Do the charges −1, −1.1 and 1.1 bind at masses 1, 0.8 and 1?

In the 3D continuum (ħ = 1), three particles with masses 1, 0.8 and 1 and charges −1, −1.1 and 1.1 have
H = p₁²/2 + 5p₂²/8 + p₃²/2 + 1.1/r₁₂ − 1.1/r₁₃ − 1.21/r₂₃.
E is the bottom of the spectrum at zero total momentum, with no exchange symmetry imposed.

Final and intermediate bounds are rounded outwards (lower ones down, upper ones up), with their coefficients rounded in the safe direction. Percentages come from the printed numbers.

1. The threshold. The atom 13 has reduced mass 1/2 and energy −0.3025 and the atom 23 has reduced mass 4/9 and energy −14641/45000, so binding means E < −14641/45000 ≈ −0.32536.

2. One exponential. Any state's mean energy bounds E from above. Put r₁₂ = x + y, r₁₃ = x + z, r₂₃ = y + z, with volume r₁₂r₁₃r₂₃ dx dy dz. For the weight exp(−αx − βy − γz), let Π = αβγ. In units of 1/Π³, the overlap (the integral of 1) is 2(α + β + γ)(αβ + αγ + βγ) − 4Π, and the integral of 1/r₁₂ is 2α²β² + (α + β + γ)Π. By parts, ψ = e^(−F) has ⟨p²⟩ = ⟨∇²F⟩/2. Between two exponentials with exponents a, b and a′, b′ at a particle, its p² gives (a + b)(a′ + b′) − (ab′ + a′b)(1 − cos θ), with θ the angle there, and the integral of 1 − cos θ₁ is 4α²(β + γ). Take ψ = exp(−r₁₃/2 − 6r₂₃).
ψ² has (α, β, γ) = (1, 12, 13), Π = 156 and overlap 2·26·181 − 4·156 = 8788. 1/r₁₂ gives 2·12² + 4056 = 4344, 1/r₁₃ gives 2·13² + 4056 = 4394 and 1/r₂₃ gives 2·156² + 4056 = 52728.
Then p₁² gives (1/2)·4394 = 2197, p₂² gives 6·52728 = 316368 and p₃² gives (1/2)·4394 + 6·52728 = 318565. The kinetic energy is (1/2)·2197 + (5/8)·316368 + (1/2)·318565 = 358111 and the net attraction is −1.1·4344 + 1.1·4394 + 1.21·52728 = 63855.88.
Multiplying the exponents by λ gives ⟨H⟩ ≤ 40.75λ² − 7.26625λ. At λ ≈ 0.08916, E ≤ −7.26625²/(4·40.75) ≤ −0.32391. That is 0.44% above −14641/45000.

3. Two exponentials. Take ψ = φ + 2χ/3, with φ = exp(−8r₁₃ − 3r₂₃) and χ = exp(−2r₁₃ − 8r₂₃).
φ² has (α, β, γ) = (16, 6, 22), Π = 2112 and overlap 2·44·580 − 4·2112 = 42592. 1/r₁₂ gives 2·96² + 92928 = 111360, 1/r₁₃ gives 2·352² + 92928 = 340736 and 1/r₂₃ gives 2·132² + 92928 = 127776.
Then p₁² gives 8·340736 = 2725888, p₂² gives 3·127776 = 383328 and p₃² gives 8·340736 + 3·127776 = 3109216. The kinetic energy is (1/2)·2725888 + (5/8)·383328 + (1/2)·3109216 = 3157132 and the net attraction is −1.1·111360 + 1.1·340736 + 1.21·127776 = 406922.56.
φχ has (α, β, γ) = (10, 11, 21), Π = 2310 and overlap 2·42·551 − 4·2310 = 37044. 1/r₁₂ gives 2·110² + 97020 = 121220, 1/r₁₃ gives 2·210² + 97020 = 185220 and 1/r₂₃ gives 2·231² + 97020 = 203742. The three 1 − cos θ give 12800, 15004 and 37044.
Then p₁² gives 16·37044 = 592704, p₂² gives 24·37044 = 889056 and p₃² gives 110·37044 − 70·37044 = 1481760. The kinetic energy is (1/2)·592704 + (5/8)·889056 + (1/2)·1481760 = 1592892 and the net attraction is −1.1·121220 + 1.1·185220 + 1.21·203742 = 316927.82.
χ² has (α, β, γ) = (4, 16, 20), Π = 1280 and overlap 2·40·464 − 4·1280 = 32000. 1/r₁₂ gives 2·64² + 51200 = 59392, 1/r₁₃ gives 2·80² + 51200 = 64000 and 1/r₂₃ gives 2·320² + 51200 = 256000.
Then p₁² gives 2·64000 = 128000, p₂² gives 8·256000 = 2048000 and p₃² gives 2·64000 + 8·256000 = 2176000. The kinetic energy is (1/2)·128000 + (5/8)·2048000 + (1/2)·2176000 = 2432000 and the net attraction is −1.1·59392 + 1.1·64000 + 1.21·256000 = 314828.8.
Relative to φ², the other two have the weights (4/3)·(32/35)³ ≈ 1.0190243 and (4/9)·(33/20)³ = 1.9965. The sums are about 144228.7 for the norm, 9635816 for the kinetic energy and 1358435 for the attraction.
Multiplying the exponents by λ gives ⟨H⟩ ≤ 66.8093λ² − 9.41861λ. At λ ≈ 0.07049, E ≤ −9.41861²/(4·66.8093) ≤ −0.33195.

Result: E ≤ −0.33195. The system is bound by at least 0.33195 − 14641/45000 ≥ 0.00659, or about 2.0% of the atom's binding energy, which step 2's state missed. A large basis gives −0.33856 (uncertified), so the proof finds about 50% of the binding.
Step 3's state has ⟨1/r₁₂⟩ ≤ 0.173, ⟨1/r₁₃⟩ ≈ 0.321 and ⟨1/r₂₃⟩ ≈ 0.414. So it stays below −14641/45000 while the coefficient of 1/r₁₂ is under 1.1 + 0.00659/0.173 ≥ 1.138.

Second case. Three particles with masses 1, 0.8 and 1 and charges −1, −1 and 1.2 have
H = p₁²/2 + 5p₂²/8 + p₃²/2 + 1/r₁₂ − 1.2/r₁₃ − 1.2/r₂₃.

1. The threshold. The atom 13 has reduced mass 1/2 and energy −0.36 and the atom 23 has reduced mass 4/9 and energy −0.32, so binding means E < −0.36. Far away, particle 2 feels −1/(5r), which guarantees some binding but not how much.

2. One exponential. Take ψ = exp(−r₁₃ − r₂₃/2).
ψ² has (α, β, γ) = (2, 1, 3), Π = 6 and overlap 2·6·11 − 4·6 = 108. 1/r₁₂ gives 2·2² + 36 = 44, 1/r₁₃ gives 2·6² + 36 = 108 and 1/r₂₃ gives 2·3² + 36 = 54.
Then p₁² gives 108, p₂² gives (1/2)·54 = 27 and p₃² gives 108 + (1/2)·54 = 135. The kinetic energy is (1/2)·108 + (5/8)·27 + (1/2)·135 = 1107/8 and the net attraction is −44 + 1.2·108 + 1.2·54 = 150.4.
Multiplying the exponents by λ gives ⟨H⟩ ≤ 1.28125λ² − 1.39259λ. At λ ≈ 0.5434, E ≤ −1.39259²/(4·1.28125) ≤ −0.37840. That is 5.1% below −0.36.

3. Two exponentials. Take ψ = φ + χ, with φ = exp(−7r₁₃ − 2r₂₃) and χ = exp(−3r₁₃ − 6r₂₃).
φ² has (α, β, γ) = (14, 4, 18), Π = 1008 and overlap 2·36·380 − 4·1008 = 23328. 1/r₁₂ gives 2·56² + 36288 = 42560, 1/r₁₃ gives 2·252² + 36288 = 163296 and 1/r₂₃ gives 2·72² + 36288 = 46656.
Then p₁² gives 7·163296 = 1143072, p₂² gives 2·46656 = 93312 and p₃² gives 7·163296 + 2·46656 = 1236384. The kinetic energy is (1/2)·1143072 + (5/8)·93312 + (1/2)·1236384 = 1248048 and the net attraction is −42560 + 1.2·163296 + 1.2·46656 = 209382.4.
φχ has (α, β, γ) = (10, 8, 18), Π = 1440 and overlap 2·36·404 − 4·1440 = 23328. 1/r₁₂ gives 2·80² + 51840 = 64640, 1/r₁₃ gives 2·180² + 51840 = 116640 and 1/r₂₃ gives 2·144² + 51840 = 93312. The three 1 − cos θ give 10400, 7168 and 23328.
Then p₁² gives 21·23328 = 489888, p₂² gives 12·23328 = 279936 and p₃² gives 81·23328 − 48·23328 = 769824. The kinetic energy is (1/2)·489888 + (5/8)·279936 + (1/2)·769824 = 804816 and the net attraction is −64640 + 1.2·116640 + 1.2·93312 = 187302.4.
χ² has (α, β, γ) = (6, 12, 18), Π = 1296 and overlap 2·36·396 − 4·1296 = 23328. 1/r₁₂ gives 2·72² + 46656 = 57024, 1/r₁₃ gives 2·108² + 46656 = 69984 and 1/r₂₃ gives 2·216² + 46656 = 139968.
Then p₁² gives 3·69984 = 209952, p₂² gives 6·139968 = 839808 and p₃² gives 3·69984 + 6·139968 = 1049760. The kinetic energy is (1/2)·209952 + (5/8)·839808 + (1/2)·1049760 = 1154736 and the net attraction is −57024 + 1.2·69984 + 1.2·139968 = 194918.4.
Relative to φ², the other two have the weights 2·(7/10)³ = 0.686 and (7/9)³ = 343/729. The sums are about 50307.01 for the norm, 2343464 for the kinetic energy and 429582.4 for the attraction.
Multiplying the exponents by λ gives ⟨H⟩ ≤ 46.5833λ² − 8.53921λ. At λ ≈ 0.09166, E ≤ −8.53921²/(4·46.5833) ≤ −0.39133.

Result: E ≤ −0.39133. The system is bound by at least 0.39133 − 0.36 = 0.03133, or about 8.7% of the atom's binding energy. A large basis gives −0.39850 (uncertified), so the proof finds about 81% of the binding.
Step 3's state has ⟨1/r₁₂⟩ ≤ 0.208, ⟨1/r₁₃⟩ ≈ 0.503 and ⟨1/r₂₃⟩ ≈ 0.322. So it stays below −0.36 while the coefficient of 1/r₁₂ is under 1 + 0.03133/0.208 ≥ 1.15.